Which orbitals give the best lower bound from a few operators: one C–C σ bond and one lone pair of ethyl formate with its C1–C2 bond stretched to 2.05 Å

Ethyl formate (C₃H₆O₂, SMILES CCOC=O, with its heavy atoms numbered from the left), with its C1–C2 bond stretched from 1.52 to 2.05 Å. We keep 4 electrons in 3 atom-centred combinations of RHF/6-31G orbitals, and freeze the other 36. They are 1 = sp(C1→C2), 2 = sp(C2→C1), 3 = p(O3).

Let a_p and b_p remove an up and a down electron from orbital p, and E_pq = a_p†a_q + b_p†b_q. Then H = Σ h_pq E_pq + ½ Σ (pq|rs) (E_pq E_rs − δ_qr E_ps) is defined by these rounded integrals, with h_pq = h_qp and (pq|rs) = (qp|rs) = (rs|pq). Any others are set to zero. That can drop small repulsion integrals, apart from their mean field, which we add to h. With that and the rounding, this H is only a model of the active space. Energies are in millihartree.
h11 = −1191, h22 = −1471, h33 = −1791, h12 = −186, h23 = 81
(11|11) = 665, (11|22) = 364, (11|33) = 199, (22|22) = 698, (22|33) = 308, (33|33) = 724
(12|12) = 10, (23|23) = 2
(11|12) = −4, (11|13) = −8, (11|23) = 3, (22|12) = −2, (22|13) = −2, (22|23) = 5, (33|12) = −4, (33|13) = −4, (33|23) = 3

E₀ is the lowest energy of this finite-basis H for N↑ = 2 up and N↓ = 2 down electrons. Write u_p = a_p†a_p and d_p = b_p†b_p for the occupations. ⟨H⟩ is linear in the moments, the expectation values of normal-ordered products, which make up the reduced density matrices (RDMs). As H is real, we can take the state to be real, so that a product and its adjoint have the same moment. We also average every state over exchanging up and down, so that ⟨d1⟩ = ⟨u1⟩ and so on. Minimizing ⟨H⟩ over all values of the moments that meet a chosen set of necessary conditions is a semidefinite program, and gives a lower bound (the variational 2-RDM method, or bootstrap).

The N-representability conditions that we impose are:
- Sum rules: ⟨(N↑ − 2)X⟩ = ⟨(N↓ − 2)X⟩ = 0, where X is 1, a_p†a_q or b_p†b_q.
- Box bounds: a product of occupations has a moment between 0 and 1, and any other moment is within ±0.5.
- ⟨A†A⟩ ≥ 0 for each single operator A that is a product of one or two creators or annihilators.
- The square O†O has ⟨O†O⟩ ≥ 0 for every real combination O of the operators in a chosen basis, so that their moment matrix ⟨A†B⟩ is positive semidefinite. It has a block for each way of changing N↑ and N↓, up to exchanging them: a†a (with b†b and 1), a†b, aa, ba, a†a†, a†b†, a and a†. Complete blocks give the P (pair), Q (hole pair) and G (particle–hole) conditions. With only two holes, Q alone would already be exact.

This H is small enough to diagonalize, so we do that first. To make a trial state, we take the main kets of the exact lowest state, and optimize and round their amplitudes. This trial state, which we don't normalize, gives an upper bound. In its kets, pq creates the singlet pair a_p†b_q† + a_q†b_p†, and pp creates a_p†b_p†.
ψ = 200|12 33⟩ + 143|22 33⟩ + 129|11 33⟩ + 34|13 22⟩ − 25|11 23⟩ + 3|11 22⟩
Its energy is U ≈ −4418.296, and its correlation energy, counted from the determinant of its most occupied natural orbitals, is 30. The orbitals hold 0.98, 1.05 and 1.97 electrons. By the gap we mean U minus the lower bound, and by a gain or loss a rise or fall of the lower bound. We also solve with complete blocks beforehand, and use that bound and E₀ to judge our progress and decide when to stop.

We start with an empty basis. The bound is then −4776.

A complete block is the same condition in any orbitals, but a few operators are not, and nor are the box bounds. We add up to 16 operators in these orbitals, and then start again in localized orbitals and delocalized orbitals that span the same space. To set that budget, we made a first run in each set of orbitals, not shown here. Each could go past 16 operators while its gap was still large, but had to stop once it had 28 or more. They added 16, 9 and 9 respectively. We took the smallest number, but at least 16. At each step we look for single operators or small groups that would rule out the current minimizer, and shortlist them, mainly by cheap estimates that use ψ. We try each candidate by solving again, and keep the one that raises the bound most per operator. Those that we show or work through are picked afterwards: the winner, and a sample that favours large gains and violations. Choices are made before rounding, and ties or very near ties are broken arbitrarily. Gains, losses and computed bounds follow from the rounded gaps, so a very small gain or loss shows as zero. Moments, matrix entries, weights and other diagnostics are each rounded from unrounded values, so they can disagree in the last digits, or show as zero when small. Numbers are computed in floating point unless they are called proved. Proved bounds are rounded outwards, and the windows between them come from the printed numbers, as do percentages. By the minimizer we mean the optimal moments, taken near their analytic centre if they aren't unique.

The dual solution is a certificate: it writes ⟨H⟩ as the bound plus nonnegative terms, such as weighted squares. A term's slack is its value in ψ, so the slacks add up to the gap and show where the bound, or ψ, falls short. In a tight certificate, an operator's square can therefore have a large weight only if the operator nearly annihilates ψ. A certificate's split into squares isn't unique, so squares that we quote in different places can come from different splits. In tables, O combines the new operators, and perhaps some already in the basis, so that its square has a negative average at the minimizer.

Step 1. The gap is 358. We try 22 candidates, and show 6.
Terms with most slack, taking at most one from each block: 180(0.5 + ⟨a2†a3⟩) has 75; 180(0.5 + ⟨u1a2†a3⟩) has 75; the square of a1†b1† with weight 139 has 24.
The off-diagonal moments that lower the minimizer's energy most, relative to ψ, are ⟨a2†a3⟩ = −0.5 (−0.08 in ψ; coefficient 324 in ⟨H⟩, counting every term with this moment), ⟨a1†a2⟩ = 0.5 (0.46 in ψ; coefficient −744 in ⟨H⟩) and ⟨a1†b2†b1a2⟩ = −0.5 (0.33 in ψ; coefficient 20 in ⟨H⟩).
add | O | ⟨O†O⟩ | in ψ | gain
a2†a1, a3†a1 | a3†a1 − 0.6 a2†a1 | −0.42 | 0.085 | 163
d1, b3†b2 | b3†b2 + 0.6 d1 | −0.42 | 0.091 | 162
a2†b2†, a3†b3† | a2†b2† + a3†b3† | −1.0 | 0.14 | 2
a2†b3†, a3†b2† | a2†b3† + a3†b2† | −1.0 | 0.02 | 2
a1, a2, a3 | a1 − a2 − 0.7 a3 | −0.91 | 0.35 | 42
a2†, a3† | a3† − 0.6 a2† | −0.42 | 0.085 | 163
We keep a2†a1 and a3†a1. To see why a3†a1 and a2†a1 go together, note that a3†a1|13 22⟩ = a2†a1|12 33⟩. These kets have amplitudes 34 and 200 in ψ, so they cancel in a3†a1 − 0.17 a2†a1. Its square averages to 0.00009 in ψ, against 0.015 for a3†a1 alone. The new certificate has a2†a1 in the square of a3†a1 − 0.19 a2†a1, with weight 933.

Step 2. The gap is 195.1. We try 22 candidates, and show 9.
(a) The minimizer has ⟨a1†b1†b2a2⟩ = −0.5 (0.15 in ψ; coefficient 20 in ⟨H⟩), ⟨d1a1†a2⟩ = 0.5 (0.22 in ψ; coefficient −16 in ⟨H⟩), ⟨u1⟩ = 0.5, ⟨u2⟩ = 0.52, ⟨u1u2⟩ = 0.02 and ⟨a1†a2⟩ = 0.5. For O = a2†a1 − d1 + b1†b2,
⟨O†O⟩ = [⟨u1⟩ − ⟨u1u2⟩] + ⟨u1⟩ + [⟨u2⟩ − ⟨u1u2⟩] − 2⟨d1a1†a2⟩ + 2⟨a1†b1†b2a2⟩ − 2⟨a1†a2⟩ = 0.48 + 0.50 + 0.50 − 1.00 − 1.00 − 1.00 = −1.52, against 0.42 in ψ.
Adding d1 and b1†b2 would constrain ⟨a1†a2⟩, ⟨a1†b1†b2a2⟩, ⟨d1a1†a3⟩ and ⟨d1a1†a2⟩, whose box-bound terms have slack 16 + 13 + 11 + 2 = 42. They gain 25.8, and separately they gain 9.8 and 0.2.
(b) The minimizer has ⟨u1d2⟩ = 0.5. For O = a1†b2 − a2†b1,
⟨O†O⟩ = [⟨u2⟩ − ⟨u1d2⟩] + [⟨u1⟩ − ⟨u1d2⟩] + 2⟨a1†b1†b2a2⟩ = 0.02 + 0.00 − 1.00 = −0.98, against 0.63 in ψ.
Adding a1†b2 and a2†b1 would constrain ⟨a1†b1†b2a2⟩, whose box-bound term has slack 13. They gain 10.0.
(c) The minimizer has ⟨u2a1†a3⟩ = 0.5 (0.08 in ψ; coefficient −8 in ⟨H⟩) and ⟨u1u3⟩ = 0.48. For O = a3†a1 − 0.6 u2,
⟨O†O⟩ = [⟨u1⟩ − ⟨u1u3⟩] + 0.36⟨u2⟩ − 1.2⟨u2a1†a3⟩ = 0.02 + 0.19 − 0.60 = −0.39, against 0.10 in ψ.
Adding u2 would constrain ⟨a1†a2⟩ and ⟨u2a1†a3⟩, whose box-bound terms have slack 16 + 5 = 21. It gains 12.3.
Gains from other candidates: the constant → 11.7; d1 → 9.8; b2†b1 → 0.4; b1a1 and b2a2 → 10.0; b1a1 and b1a3 → 11.4; a1†b2†, a2†b2† and a3†b2† → 11.2.
We keep d1 and b1†b2. The operator b1†b2 − d1 takes an electron from the antibonding combination of sp(C2→C1) and sp(C1→C2), φ2 − φ1 (where φ_p is orbital p), which holds only 0.05 down electrons. So its square averages to only 0.084 in ψ, against 0.51 for b1†b2 alone. The new certificate has b1†b2 in the square of b1†b2 − d1 + 0.03 a2†a1, with weight 381, and its cross terms with b1†b2 supply all of the coefficient 20 of ⟨a1†b1†b2a2⟩ in ⟨H⟩.

Steps 3 to 11, showing only what we keep:
step | gap | add | O | ⟨O†O⟩ | in ψ | gain
3 | 169.3 | u2, b2†b1 | a2†a1 − u2 + b2†b1 | −1.5 | 0.73 | 113.0
4 | 56.3 | d2 | a3†a1 + 0.8 d2 − 0.6 b2†b1 | −0.62 | 0.081 | 38.5
5 | 17.75 | b3†b2 | b3†b2 + 0.6 u2 | −0.38 | 0.14 | 3.41
6 | 14.34 | u3 | u3 − 0.9 b1†b2 − 0.7 b2†b1 − 0.6 a2†a1 | −0.11 | 0.25 | 3.05
7 | 11.29 | 1 | b1†b2 + 0.6 a2†a1 − 0.5 d1 + 0.5 d2 − 0.7 | −0.0093 | 0.11 | 3.14
8 | 8.15 | a2†a3 | b3†b2 + 0.6 a2†a3 | −0.42 | 0.19 | 2.05
9 | 6.10 | a3†a2 | a3†a2 + b3†b2 | −1.0 | 0.04 | 2.06
10 | 4.04 | a1†b1†, a1†b2†, a2†b2† | a1†b2† + a2†b2† + 0.7 a1†b1† | −0.12 | 0.007 | 3.70
11 | 0.341 | b1†b3 | a3†a1 − 0.7 b3†b2 − 0.17 a2†a1 − 0.15 d1 + 0.03 b1†b3 | −0.00035 | 0.00021 | 0.186

With 16 operators added, the bound is −4418.451 and the gap is 0.155.

The sum-of-squares certificate for the conditions that we chose, rounded to rational numbers and verified in exact arithmetic, proves E₀ ≥ −4418.451. These are some of its main squares:
weight | operator | slack
634 | d1 + 0.49 b2†b1 − 0.48 b1†b2 − 0.44 u2 + … | 0.029
335 | u3 + 0.21 u2 − 0.21 a2†a1 − 1.18 + … | 0.028
67 | a2†b2† + 0.99 a1†b2† + 0.49 a1†b1† | 0.001
The operator d1 − b1†b2 takes an electron from the antibonding combination of sp(C1→C2) and sp(C2→C1), φ1 − φ2, which holds only 0.05 down electrons. So its square averages to only 0.084 in ψ, against 0.49 for d1 alone.
The operator u2 − a2†a1 takes an electron from the antibonding combination of sp(C2→C1) and sp(C1→C2), φ2 − φ1, which holds only 0.05 up electrons. So its square averages to only 0.084 in ψ, against 0.53 for u2 alone.
The operator a2†b2† + a1†b2† puts an electron into the bonding combination of sp(C2→C1) and sp(C1→C2), φ2 + φ1, which already holds 0.97 up electrons. So its square averages to only 0.042 in ψ, against 0.14 for a2†b2† alone.

With the trial state, we have proved −4418.451 ≤ E₀ ≤ −4418.295, a window of 0.156, or 0.52% of ψ's correlation energy. Our earlier diagonalization gave E₀ ≈ −4418.301, so the lower bound is off by 0.150 and the upper by 0.006.

Now take localized orbitals. In terms of the first set of orbitals χ, they are:
1 = σ(C1–C2) ≈ 0.69χ1 + 0.72χ2
2 = p(O3) ≈ 0.09χ1 − 0.09χ2 + 0.99χ3
3 = σ*(C1–C2) ≈ 0.72χ1 − 0.68χ2 − 0.12χ3
The integrals are rounded afresh, so E₀ may change a little:
h11 = −1523, h22 = −1795, h33 = −1134, h12 = 73, h13 = 124, h23 = 25
(11|11) = 528, (11|22) = 255, (11|33) = 511, (22|22) = 708, (22|33) = 265, (33|33) = 532
(12|12) = 3, (13|13) = 157, (23|23) = 12
(11|12) = −3, (11|13) = −16, (11|23) = 26, (22|12) = −6, (22|13) = −54, (22|23) = −60, (33|12) = −2, (33|23) = 27
(12|13) = 17, (13|23) = 5

As before, we first diagonalize H, solve with complete blocks, and make a trial state:
ψ = 50|11 22⟩ − 10|22 33⟩ + |12 33⟩
Its energy is U ≈ −4415.967, and its correlation energy, counted from its first ket, is 30. The orbitals hold 1.92, 2.00 and 0.08 electrons.

With the same starting basis, the bound is −5346.

Step 1. The gap is 930. We try 22 candidates, and show 9.
Terms with most slack: 314(0.5 + ⟨a1†b3†b1a3⟩) has 157; 314(0.5 + ⟨a1†b1†b3a3⟩) has 97; 176(0.5 + ⟨d3a2†a3⟩) has 88.
Off the diagonal, the energy is lowered most by ⟨a1†b3†b1a3⟩ = −0.5 (0.00 in ψ; coefficient 314 in ⟨H⟩), ⟨a1†a2⟩ = −0.5 (0.00 in ψ; coefficient 292 in ⟨H⟩) and ⟨a1†a3⟩ = −0.25 (0.00 in ψ; coefficient 496 in ⟨H⟩).
add | O | ⟨O†O⟩ | in ψ | gain
a1†a3, b1†b3 | a1†a3 + b1†b3 | −1.0 | 0.08 | 157
a2†a3, d3 | a2†a3 + d3 | −1.0 | 0.04 | 88
u3, b2†b3 | u3 + b2†b3 | −1.0 | 0.04 | 88
a2†b1, a2†b2, a2†b3 | a2†b3 + 0.9 a2†b1 + 0.9 a2†b2 | −3.5 | <0.01 | 378
a2†b2, a2†b3 | a2†b2 + a2†b3 | −1.5 | <0.01 | 258
a1†b2†, a1†b3† | a1†b2† + a1†b3† | −0.50 | <0.001 | 86
a1†b3†, a3†b1† | a1†b3† + a3†b1† | −1.0 | 0 | 157
a2†b1†, a2†b3† | a2†b1† − a2†b3† | −1.5 | <0.01 | 114
a2†b2†, a2†b3†, a3†b2† | a2†b2† − 0.9 a2†b3† − 0.9 a3†b2† | −3.5 | 0 | 270
We keep a2†b2 and a2†b3. The new certificate has a2†b2 in the square of a2†b3 + 0.98 a2†b2, with weight 176.

Step 2. The gap is 672. We try 22 candidates, and show 11.
Terms with most slack: 314(0.5 + ⟨a1†b3†b1a3⟩) has 157; 314(0.5 + ⟨a1†b1†b3a3⟩) has 97.
(a) The minimizer has ⟨d2a1†a3⟩ = 0.5 (0.00 in ψ; coefficient −216 in ⟨H⟩), ⟨a1†a3⟩ = −0.25 (0.00 in ψ; coefficient 496 in ⟨H⟩), ⟨u1⟩ = 1, ⟨u3⟩ = 0, ⟨u1d2⟩ = 1 and ⟨u2d3⟩ = 0. For O = a2†b1 + a2†b3,
⟨O†O⟩ = [⟨u1⟩ − ⟨u1d2⟩] + [⟨u3⟩ − ⟨u2d3⟩] + 2[⟨a1†a3⟩ − ⟨d2a1†a3⟩] = 0.00 + 0.00 − 1.50 = −1.50, against less than 0.01 in ψ.
Adding a2†b1 would constrain ⟨a1†a2⟩ and ⟨d2a1†a3⟩, whose box-bound terms have slack 54 + 38 = 92. It gains 120.
(b) The minimizer has ⟨a1†b3†b1a3⟩ = −0.5 (0.00 in ψ; coefficient 314 in ⟨H⟩) and ⟨u1d3⟩ = 0. For O = b3a1 + b1a3,
⟨O†O⟩ = 2⟨u1d3⟩ + 2⟨a1†b3†b1a3⟩ = 0.00 − 1.00 = −1.00, against less than 0.01 in ψ.
Adding b3a1 and b1a3 would constrain ⟨a1†b3†b1a3⟩, whose box-bound term has slack 157. They gain 157.
(c) The minimizer has ⟨a1†b1†b3a3⟩ = −0.5 (−0.19 in ψ; coefficient 314 in ⟨H⟩) and ⟨u1u3⟩ = 0. For O = a1†a3 + 0.4 b3†b1,
⟨O†O⟩ = [⟨u3⟩ − ⟨u1u3⟩] + 0.16[⟨u1⟩ − ⟨u1u3⟩] + 0.8⟨a1†b1†b3a3⟩ = 0.00 + 0.16 − 0.40 = −0.24, against 0.039 in ψ.
Adding a1†a3 and b3†b1 would constrain ⟨a1†b1†b3a3⟩, whose box-bound term has slack 97. They gain 126.
Gains from other candidates: a1†a3, b1†b2 and d3 → 218; a1†a3 and b1†b3 → 157; a1†b1 → 37; a1†b1 and a2†b1 → 157; a1†b1, a2†b1 and a3†b3 → 338; a2†b1 and a3†b3 → 144; a3†b2 → 12; a1†b3† and a3†b1† → 157.
We keep a2†b1, which moves an electron from σ(C1–C2) to p(O3) and flips its spin. Since a2†b1 puts an electron into the nearly full p(O3), it nearly annihilates ψ, and its square averages to about 0 there. The new certificate has a2†b1 in the square of a2†b1 + 0.67 a2†b3 + 0.39 a2†b2, with weight 113, and its cross terms with a2†b1 supply −152 of the coefficient −216 of ⟨d2a1†a3⟩ in ⟨H⟩.

Steps 3 to 6, showing only what we keep:
step | gap | add | O | ⟨O†O⟩ | in ψ | gain
3 | 552 | a1†b2 | a1†b2 − a2†b1 | −1.0 | 0.04 | 117
4 | 435 | a1†b1, a1†b3, a3†b3 | a1†b1 + a1†b3 − a3†b3 | −3.0 | 0.04 | 286
5 | 149.0 | a3†b1 | a1†b3 − 0.4 a3†b1 | −0.24 | 0.039 | 136.5
6 | 12.51 | a3†b2 | a2†b3 − 0.4 a3†b2 | −0.25 | 0.15 | 12.19

With 9 operators added, the bound is −4416.284 and the gap is 0.317. We stop here, because little is left to gain in this way.

The sum-of-squares certificate for the conditions that we chose, rounded to rational numbers and verified in exact arithmetic, proves E₀ ≥ −4416.284. These are some of its main squares:
weight | operator | slack
993 | a2†b3 + 0.17 a2†b2 − 0.1 a1†b3 − 0.04 a1†b1 + … | 0.210
822 | a1†b3 − 0.19 a3†b1 − 0.15 a3†b3 − 0.12 a1†b1 + … | 0.077
678 | a3†b3 − 0.25 a1†b1 + … | 0.025
Since a2†b3 puts an electron into the nearly full p(O3), it nearly annihilates ψ, and its square averages to only 0.0004 there.

With the trial state, we have proved −4416.284 ≤ E₀ ≤ −4415.966, a window of 0.318, or 1.1% of ψ's correlation energy. Our earlier diagonalization gave E₀ ≈ −4416.187, so the lower bound is off by 0.097 and the upper by 0.221.

Now take delocalized orbitals. In terms of the first set of orbitals χ, they are:
1 = sp(C2→C1) − p(O3) ≈ 0.24χ1 + 0.41χ2 − 0.88χ3
2 = sp(C1→C2) + sp(C2→C1) + p(O3) ≈ 0.65χ1 + 0.61χ2 + 0.45χ3
3 = sp(C1→C2) − sp(C2→C1) ≈ 0.72χ1 − 0.68χ2 − 0.12χ3
The integrals are rounded afresh, so E₀ may change a little:
h11 = −1798, h22 = −1521, h33 = −1134, h12 = 68, h13 = 34, h23 = 121
(11|11) = 561, (11|22) = 371, (11|33) = 317, (22|22) = 442, (22|33) = 458, (33|33) = 532
(12|12) = 119, (13|13) = 38, (23|23) = 131
(11|12) = −119, (11|13) = 10, (11|23) = −72, (22|12) = 51, (22|13) = −12, (22|23) = −6, (33|12) = 100, (33|13) = −24, (33|23) = 12
(12|13) = −29, (12|23) = 21, (13|23) = 56

As before, we first diagonalize H, solve with complete blocks, and make a trial state:
ψ = 200|11 22⟩ − 33|11 33⟩ + 13|12 33⟩ − 6|22 33⟩
Its energy is U ≈ −4419.136, and its correlation energy, counted from its first ket, is 30. The orbitals hold 1.99, 1.94 and 0.07 electrons.

With the same starting basis, the bound is −6366.

Step 1. The gap is 1947. We try 22 candidates, and show 10.
Off the diagonal, the energy is lowered most by ⟨d1a1†a2⟩ = 0.5 (−0.01 in ψ; coefficient −476 in ⟨H⟩), ⟨d3a1†a2⟩ = −0.5 (−0.01 in ψ; coefficient 400 in ⟨H⟩) and ⟨d1a2†a3⟩ = 0.5 (0.00 in ψ; coefficient −288 in ⟨H⟩).
add | O | ⟨O†O⟩ | in ψ | gain
a1†a2, u3, b1†b2 | b1†b2 + 0.8 a1†a2 + 0.8 u3 | −1.9 | <0.01 | 431
u3, b1†b2 | u3 + b1†b2 | −1.0 | 0.02 | 312
u3, b2†b1 | u3 + b2†b1 | −1.0 | 0.04 | 312
a1†b1, a1†b3, a3†b3 | a1†b1 − a1†b3 − 0.9 a3†b3 | −3.3 | 0.01 | 127
a1†b3, a2†b3 | a1†b3 − a2†b3 | −1.0 | 0.01 | 312
b3a1, b3a2, b2a3 | b3a1 + b3a2 + b2a3 | −3.0 | 0.02 | 555
b3a2, b1a3, b2a3 | b3a2 + b1a3 + b2a3 | −3.0 | 0.02 | 555
a1†b1†, a1†b2†, a1†b3† | a1†b1† − a1†b2† + a1†b3† | −4.5 | <0.01 | 729
a1†b1†, a2†b1†, a3†b1† | a1†b1† − a2†b1† + a3†b1† | −4.5 | <0.01 | 729
a1†b3†, a2†b3† | a1†b3† + a2†b3† | −0.50 | 0 | 126
We keep a1†b1†, a1†b2† and a1†b3†. The operator a1†b2† − 2.5 a1†b1† puts an electron into the combination of orbitals φ2 − 2.5φ1, which already holds 1.00 down electrons. So its square averages to only 0.00010 in ψ, against 0.0041 for a1†b2† alone. The new certificate has a1†b2† in the square of a1†b2† − 0.76 a1†b1† − 0.27 a1†b3†, with weight 482, and its cross terms with a1†b2† supply −264 of the coefficient −288 of ⟨d1a2†a3⟩ in ⟨H⟩.

Step 2. The gap is 1218. We try 22 candidates, and show 8.
Terms with most slack: 262(0.5 + ⟨a2†b3†b2a3⟩) has 131; 238(0.5 + ⟨a1†b1†b2a2⟩) has 120; 238(0.5 + ⟨a1†b2†b1a2⟩) has 120.
Off the diagonal, the energy is lowered most by ⟨d3a1†a2⟩ = −0.5 (−0.01 in ψ; coefficient 400 in ⟨H⟩), ⟨a1†a2⟩ = −0.5 (−0.01 in ψ; coefficient 272 in ⟨H⟩), ⟨a2†b3†b2a3⟩ = −0.5 (0.00 in ψ; coefficient 262 in ⟨H⟩) and ⟨a1†b1†b2a2⟩ = −0.5 (0.00 in ψ; coefficient 238 in ⟨H⟩).
add | O | ⟨O†O⟩ | in ψ | gain
a1†a2, u3, b1†b2 | a1†a2 + u3 + b1†b2 | −3.0 | <0.01 | 305
a2†b2, a3†b3 | a2†b2 − a3†b3 | −1.0 | <0.01 | 131
b3a2, b1a3, b2a3 | b3a2 + b1a3 + b2a3 | −3.0 | 0.02 | 341
a2†b1† | a1†b2† + a2†b1† | −1.0 | 0.02 | 177
a2†b1†, a2†b2†, a2†b3† | a2†b1† − a2†b2† + a2†b3† | −3.0 | 0.01 | 684
a2†b2† | a1†b1† + a2†b2† | −1.0 | 0.04 | 259
a2†b2†, a3†b1† | a1†b2† − a2†b2† − a3†b1† | −3.0 | 0.01 | 355
a3†b2† | a1†b1† − a3†b2† | −1.0 | <0.01 | 194
We keep a2†b2†.

Step 3. The gap is 959. We try 22 candidates, and show 10.
(a) The minimizer has ⟨a2†b3†b2a3⟩ = −0.5 (0.00 in ψ; coefficient 262 in ⟨H⟩), ⟨u2⟩ = 1, ⟨u3⟩ = 0, ⟨u2d2⟩ = 1 and ⟨u3d3⟩ = 0. For O = a2†b2 − a3†b3,
⟨O†O⟩ = [⟨u2⟩ − ⟨u2d2⟩] + [⟨u3⟩ − ⟨u3d3⟩] + 2⟨a2†b3†b2a3⟩ = 0.00 + 0.00 − 1.00 = −1.00, against less than 0.01 in ψ.
Adding a2†b2 and a3†b3 would constrain ⟨a2†b3†b2a3⟩, whose box-bound term has slack 131. They gain 131.
(b) The minimizer has ⟨d1a1†a2⟩ = −0.5 (−0.01 in ψ; coefficient −476 in ⟨H⟩) and ⟨a1†b1†b3a3⟩ = −0.5 (−0.03 in ψ; coefficient 76 in ⟨H⟩). For A = a1†b1†, B = a1†b2† and C = a3†b3†,
⟨A†A⟩ = 1 − 2⟨u1⟩ + ⟨u1d1⟩ = 0
⟨A†B⟩ = −⟨a1†a2⟩ + ⟨d1a1†a2⟩ = 0, ⟨B†B⟩ = 1 − ⟨u1⟩ − ⟨u2⟩ + ⟨u1d2⟩ = 0
⟨A†C⟩ = ⟨a1†b1†b3a3⟩ = −0.5, ⟨B†C⟩ = ⟨a1†b2†b3a3⟩ = −0.5, ⟨C†C⟩ = 1 − 2⟨u3⟩ + ⟨u3d3⟩ = 1
So O = A + B + 0.7C has ⟨O†O⟩ = −0.91, against 0.35 in ψ.
Adding a3†b3† would constrain ⟨a1†b2†b3a3⟩, ⟨a2†b2†b3a3⟩, ⟨a1†b1†b3a3⟩ and ⟨d3a1†a3⟩, whose box-bound terms have slack 98 + 89 + 36 + 24 = 247. It gains 252.
(c) The minimizer has ⟨a1†b1†b3a2⟩ = 0.5 (0.00 in ψ; coefficient −116 in ⟨H⟩), ⟨u1⟩ = 1, ⟨u1d1⟩ = 1 and ⟨u2d3⟩ = 0. For O = a1†b1† − a2†b3†,
⟨O†O⟩ = [1 − 2⟨u1⟩ + ⟨u1d1⟩] + [1 − ⟨u2⟩ − ⟨u3⟩ + ⟨u2d3⟩] − 2⟨a1†b1†b3a2⟩ = 0.00 + 0.00 − 1.00 = −1.00, against less than 0.01 in ψ.
Adding a2†b3† would constrain ⟨a1†b1†b3a2⟩, ⟨a1†b2†b3a2⟩ and ⟨a1†a2⟩, whose box-bound terms have slack 58 + 42 + 23 = 123. It gains 224.
Gains from other candidates: a1†a2, u3 and b1†b3 → 170; a1†a2 and b1†b2 → 119; a2†a1 and b2†b1 → 119; b3a2 and b2a3 → 131; a2†b1†, a2†b3† and a3†b2† → 668; a3†b1† → 96; a3†b2† → 230.
We keep a3†b3†. Note that a2†b2†|11 33⟩ = a3†b3†|11 22⟩. These kets have amplitudes −33 and 200 in ψ, so they cancel in a2†b2† + 0.17 a3†b3†. Its square averages to 0.00002 in ψ, against 0.026 for a2†b2† alone. The new certificate has a3†b3† in the square of a2†b2† + 0.85 a1†b2† + 0.29 a1†b1† + 0.22 a3†b3† + …, with weight 592, and its cross terms with a3†b3† supply all of the coefficient 262 of ⟨a2†b2†b3a3⟩ in ⟨H⟩.

Step 4. The gap is 707. We try 22 candidates, and show 13.
Terms with most slack: 262(0.5 + ⟨a2†b3†b2a3⟩) has 131; 238(0.5 + ⟨a1†b2†b1a2⟩) has 120.
(a) The minimizer has ⟨a2†b3†b2a3⟩ = −0.5 (0.00 in ψ; coefficient 262 in ⟨H⟩), ⟨u3⟩ = 0.03 and ⟨u2u3⟩ = 0.00. For O = a2†a3 + b2†b3,
⟨O†O⟩ = 2[⟨u3⟩ − ⟨u2u3⟩] + 2⟨a2†b3†b2a3⟩ = 0.06 − 1.00 = −0.94, against 0.061 in ψ.
Adding a2†a3 and b2†b3 would constrain ⟨a2†b3†b2a3⟩, whose box-bound term has slack 131. They gain 121.
(b) The minimizer has ⟨a1†b3†b2a3⟩ = −0.5 (0.00 in ψ; coefficient 224 in ⟨H⟩), ⟨u1⟩ = 1.00, ⟨u2⟩ = 0.97, ⟨u1d3⟩ = 0.03 and ⟨u2d3⟩ = 0.00. For O = a1†b3† + a3†b2†,
⟨O†O⟩ = [1 − ⟨u1⟩ − ⟨u3⟩ + ⟨u1d3⟩] + [1 − ⟨u2⟩ − ⟨u3⟩ + ⟨u2d3⟩] + 2⟨a1†b3†b2a3⟩ = 0.00 + 0.00 − 1.00 = −1.00, against 0 in ψ.
Adding a3†b2† would constrain ⟨a1†b3†b2a3⟩, ⟨a1†b1†b3a2⟩, ⟨d3a2†a3⟩ and ⟨a1†a3⟩, whose box-bound terms have slack 112 + 58 + 36 + 1 = 207. It gains 232.
(c) The minimizer has ⟨a1†b1†b3a2⟩ = 0.5 (0.00 in ψ; coefficient −116 in ⟨H⟩) and ⟨a2†b3†b2a3⟩ = −0.5 (0.00 in ψ; coefficient 262 in ⟨H⟩). For A = a1†b1†, B = a2†b3† and C = a3†b2†,
⟨A†A⟩ = 1 − 2⟨u1⟩ + ⟨u1d1⟩ = 0.00
⟨A†B⟩ = ⟨a1†b1†b3a2⟩ = 0.5, ⟨B†B⟩ = 1 − ⟨u2⟩ − ⟨u3⟩ + ⟨u2d3⟩ = 0
⟨A†C⟩ = ⟨a1†b1†b3a2⟩ = 0.5, ⟨B†C⟩ = ⟨a2†b3†b2a3⟩ = −0.5, ⟨C†C⟩ = 1 − ⟨u2⟩ − ⟨u3⟩ + ⟨u2d3⟩ = 0
So O = A − B − C has ⟨O†O⟩ = −3.0, against less than 0.01 in ψ.
Adding a2†b3† and a3†b2† would constrain ⟨a2†b3†b2a3⟩, ⟨a1†b3†b2a3⟩, ⟨a1†b1†b3a2⟩, ⟨a1†a2⟩ and 3 more, whose box-bound terms have slack 131 + 112 + 58 + 43 + 79 = 423. They gain 491, and separately they gain 222 and 232.
Gains from other candidates: a1†a2 and b1†b2 → 118; a1†a3, b1†b2 and d3 → 170; a1†b2 and a3†b3 → 112; a1†b3, a2†b2 and a3†b3 → 199; a2†b2, a2†b3 and a3†b3 → 167; b3a2 and b2a3 → 130; a2†b1† → 178; a2†b1†, a2†b3† and a3†b2† → 669; a2†b3† → 222; a3†b1† → 96.
We keep a2†b3† and a3†b2†.

Steps 5 and 6, showing only what we keep:
step | gap | add | O | ⟨O†O⟩ | in ψ | gain
5 | 216.1 | a2†b1† | a1†b3† − a2†b1† | −1.0 | <0.01 | 178.0
6 | 38.1 | a3†b1† | a1†b3† + a3†b1† | −1.0 | 0 | 38.0

With 9 operators added, the bound is −4419.193 and the gap is 0.057. We stop here, because little is left to gain in this way.

For a proof in whole numbers, we take the conditions that we chose, and leave out operators or split blocks wherever that loses little. We then search for whole numbers near their sum-of-squares certificate for 10⟨H⟩, by lattice reduction and simulated annealing. Each Gram matrix Z below is given by its lower triangle. It is positive semidefinite, since in Gaussian elimination every pivot is positive, and so Σ Z_AB ⟨A†B⟩ ≥ 0.

a1†b1†: 16532
a1†b2†: −2591 11189
a2†b1†: −2669 1190 11135
a2†b2†: 1190 −861 −999 8402
a3†b1†: 341 −293 −847 263 6156
a1†b3†: 359 −833 −287 157 380 6088
a3†b2†: −320 162 159 −137 −428 594 4064
a2†b3†: −260 261 98 −223 526 −452 1310 4060
a3†b3†: 380 583 537 1310 13 7 0 0 302
Pivots: 16532, 10783, 10649, 8220, 6084, 6002, 3960, 3479, 0.02

Sum rules: (N↑ − 2)(11868 + 2040 u1 + 1760 a1†a2 − 1320 a1†a3 + 3000 u2 − 1720 a2†a3 + 3540 u3 − 10922 d1 + 5760 b1†b2 − 1000 b1†b3 − 3982 d2 + 480 b2†b3 + 5018 d3)
Subtract the averages of all these from 10⟨H⟩. For example, these coefficients of 10⟨H⟩ split as follows:
⟨a1†a2⟩: 2720 = 16000 (a†b†) − 13280 (sum rules)
⟨d1a1†a2⟩: −4760 = −10520 (a†b†) + 5760 (sum rules)
⟨d3a1†a2⟩: 4000 = −1760 (a†b†) + 5760 (sum rules)
⟨a1†b2†b3a3⟩: 2240 = 2240 (a†b†)
⟨a2†b2†b3a3⟩: 2620 = 2620 (a†b†)
Every moment cancels, and the remainder is −44192.
So E₀ ≥ −44192/10. The computed bound was −4419.193, so this shorter proof gives up 0.007.

With the trial state, we have proved −4419.200 ≤ E₀ ≤ −4419.135, a window of 0.065, or 0.22% of ψ's correlation energy. Our earlier diagonalization gave E₀ ≈ −4419.193, so the lower bound is off by 0.007 and the upper by 0.058.

Each set of orbitals has its own trial state, and complete blocks would leave them gaps of 0.005, 0.220 and 0.057. So to compare them, we give how far each gap is above that:
operators added, at most | atom-centred orbitals | localized orbitals | delocalized orbitals
0 | 358 | 930 | 1947
3 | 195.1 | 552 | 1218
6 | 56.3 | 435 | 707
10 | 8.14 | 0.097 | 0.000
13 | 4.03 | 0.097 | 0.000
16 | 0.150 | 0.097 | 0.000
The search in localized orbitals stopped at 9 operators, so its column can't improve beyond that. The search in delocalized orbitals stopped at 9 operators, so its column can't improve beyond that.